Zero-range trimers of one atom each of ¹⁷⁴Yb, ⁵³Cr and ²³Na

One atom each of ¹⁷⁴Yb, ⁵³Cr and ²³Na are at rest in the continuum, with orbital angular momentum L = 0. Units are such that ħ²/2m = 23/174, 23/53 and 1. The ¹⁷⁴Yb–⁵³Cr, ¹⁷⁴Yb–²³Na and ⁵³Cr–²³Na pairs have zero-range s-wave forces, which act only while the third particle's wave number q is below Λ = 1. The scattering length is a₁ = −30, −100, −3000, ∞, 1000, 200 or 40 for the first, with a₂ = −300 and a₃ = −300. Enclose the trimers' energies E = −B.

Bounds and ranges are rounded outwards (lower ends down, upper ends up), with λ and each entry of Schur's maximum rounded up. Percentage excesses come from the printed bounds.

Counting levels. Below the dimer threshold, the number of levels under −B equals the number of eigenvalues above 1 of the Skorniakov–Ter-Martirosian kernel K(q, q′) on 0 < q < Λ (Birman–Schwinger). With k = ħ²/2m, a pair ij and its spectator l have kinetic energy κp² + νq², where κ = kᵢ + kⱼ and ν = kₗ + kᵢkⱼ/κ, and d(q) is the pair's inverse scattering amplitude. Passing a particle k from a pair κ to a pair κ′ contributes w/(π sin φ) times the Legendre function Q₀(z) = artanh(1/z), where sin φ = k/√(κκ′) and w counts the exchanges:
¹⁷⁴Yb–⁵³Cr has κ ≈ 0.5661 and ν ≈ 1.101, so d₁(q) = √(1.945q² + 1.766B) − 1/a₁;
¹⁷⁴Yb–²³Na has κ = 197/174 and ν ≈ 0.5507, so d₂(q) = √(0.4864q² + (174/197)B) − 1/a₂;
⁵³Cr–²³Na has κ = 76/53 and ν ≈ 0.4348, so d₃(q) = √(0.3032q² + (53/76)B) − 1/a₃;
w = 1 and sin φ ≈ 0.1651 give K₁₂ ≈ 1.928 Q₀[((197/174)q² + 0.5661q′² + B)/((23/87)qq′)]/√(d₁(q) d₂(q′));
w = 1 and sin φ ≈ 0.4816 give K₁₃ ≈ 0.6609 Q₀[((76/53)q² + 0.5661q′² + B)/((46/53)qq′)]/√(d₁(q) d₃(q′));
w = 1 and sin φ ≈ 0.7848 give K₂₃ ≈ 0.4056 Q₀[((76/53)q² + (197/174)q′² + B)/(2qq′)]/√(d₂(q) d₃(q′)).
K is symmetric, and its other blocks vanish. These decimals are rounded, and everything is calculated from the unrounded κ, ν and sin φ.

Scale invariance. At B = 1/a = 0 and without the cut-off, each block multiplies q^(is − 1/2) by 2w sinh(φs)/[s sin 2φ cosh(πs/2)], with q measured in units of √κ. At s = 0 these form the matrix [0, 1.0186, 1.1905; 1.0186, 0, 1.8554; 1.1905, 1.8554, 0], whose top eigenvalue is at most λ = 2.746. It falls to 1 at s₀ ∈ [1.13339, 1.13340], so when every a is infinite there is an Efimov tower, with energy ratios tending to exp(2π/s₀) ≈ 255.6. Since Q₀ is positive and falls as B grows, Schur's test rules out levels below −B if d(q) ≥ λq√(ν/κ) for all q < Λ. Take a₁ = ∞. The worst q is Λ, so B ≤ max of κ(λΛ√(ν/κ) + 1/a)² − νΛ², that is of 7.21, 3.59 and 2.83.

Sharper tests. A trace of K² or K⁴ below 1 also excludes levels. For two-sided bounds, K is interpolated at n Gauss points on each of about 7 panels (more at shallower depths). Analyticity bounds the error in the Hilbert–Schmidt norm by a δ ∝ 3⁻ⁿ, and no eigenvalue moves by more. For the lowest level:
test | B ≥ | B ≤ | its excess over the best lower bound | time
Schur's test | – | 7.21 | 16380% | <0.01 s
tr K² < 1 | – | 0.0907 | 107% | 0.2 s
tr K⁴ < 1 | – | 0.0525 | 20% | 0.2 s
n = 7, δ ≈ 0.069 | 0.022 | 0.060 | 37% | 0.3 s
n = 10, δ ≈ 0.0025 | 0.0432 | 0.0443 | 1.3% | 0.3 s
n = 14, δ ≈ 3.1×10⁻⁵ | 0.043742 | 0.043756 | 0.016% | 0.3 s
n = 19, δ ≈ 1.3×10⁻⁷ | 0.04374914 | 0.04374929 | 0.00034% | 0.4 s
At that level K's largest eigenvalues in size are about 1.000, −0.685, −0.317, 0.185 and −0.140; all but the 1 are slack in the traces. The leading eigenvector is 24% ¹⁷⁴Yb–⁵³Cr, 37% ¹⁷⁴Yb–²³Na and 39% ⁵³Cr–²³Na. As the depth below threshold shrinks, the three highest eigenvalues rise (uncertified; the trace runs over all, unrounded):
depth | first | second | third | tr K²
4 | 0.0396 | 0.00020 | 2.3×10⁻⁶ | 0.002467
0.4 | 0.3687 | 0.0223 | 0.00206 | 0.2141
0.04 | 1.025 | 0.1953 | 0.0426 | 1.715
0.004 | 1.548 | 0.5135 | 0.1690 | 4.233
0.0004 | 1.862 | 0.8389 | 0.3537 | 6.795
4×10⁻⁶ | 2.089 | 1.226 | 0.6770 | 10.18
4×10⁻⁸ | 2.108 | 1.289 | 0.7710 | 11.00

The spectrum, with n = 19 (14 for the last column) and up to five levels. Depths are measured from the threshold.
a₁ | threshold B | depths of the levels | any other is shallower than
−30 | 0 | [0.04162, 0.04163]; [2.746×10⁻⁵, 2.747×10⁻⁵] | 1×10⁻⁹
−100 | 0 | [0.04309, 0.04310]; [6.635×10⁻⁵, 6.636×10⁻⁵] | 1×10⁻⁹
−3000 | 0 | [0.04372, 0.04373]; [9.934×10⁻⁵, 9.936×10⁻⁵] | 1×10⁻⁹
∞ | 0 | [0.04374, 0.04375]; [0.0001008, 0.0001009] | 1×10⁻⁹
1000 | 5.661×10⁻⁷ | [0.04381, 0.04382]; [0.0001047, 0.0001048] | 1×10⁻⁹
200 | 1.415×10⁻⁵ | [0.04407, 0.04408]; [0.0001120, 0.0001121] | 1×10⁻⁹
40 | 0.0003538 | [0.04512, 0.04513]; [1.221×10⁻⁵, 1.222×10⁻⁵] | 4×10⁻⁸
At a₁ = −30, −100 and −3000 the trimer is Borromean, as no pair binds.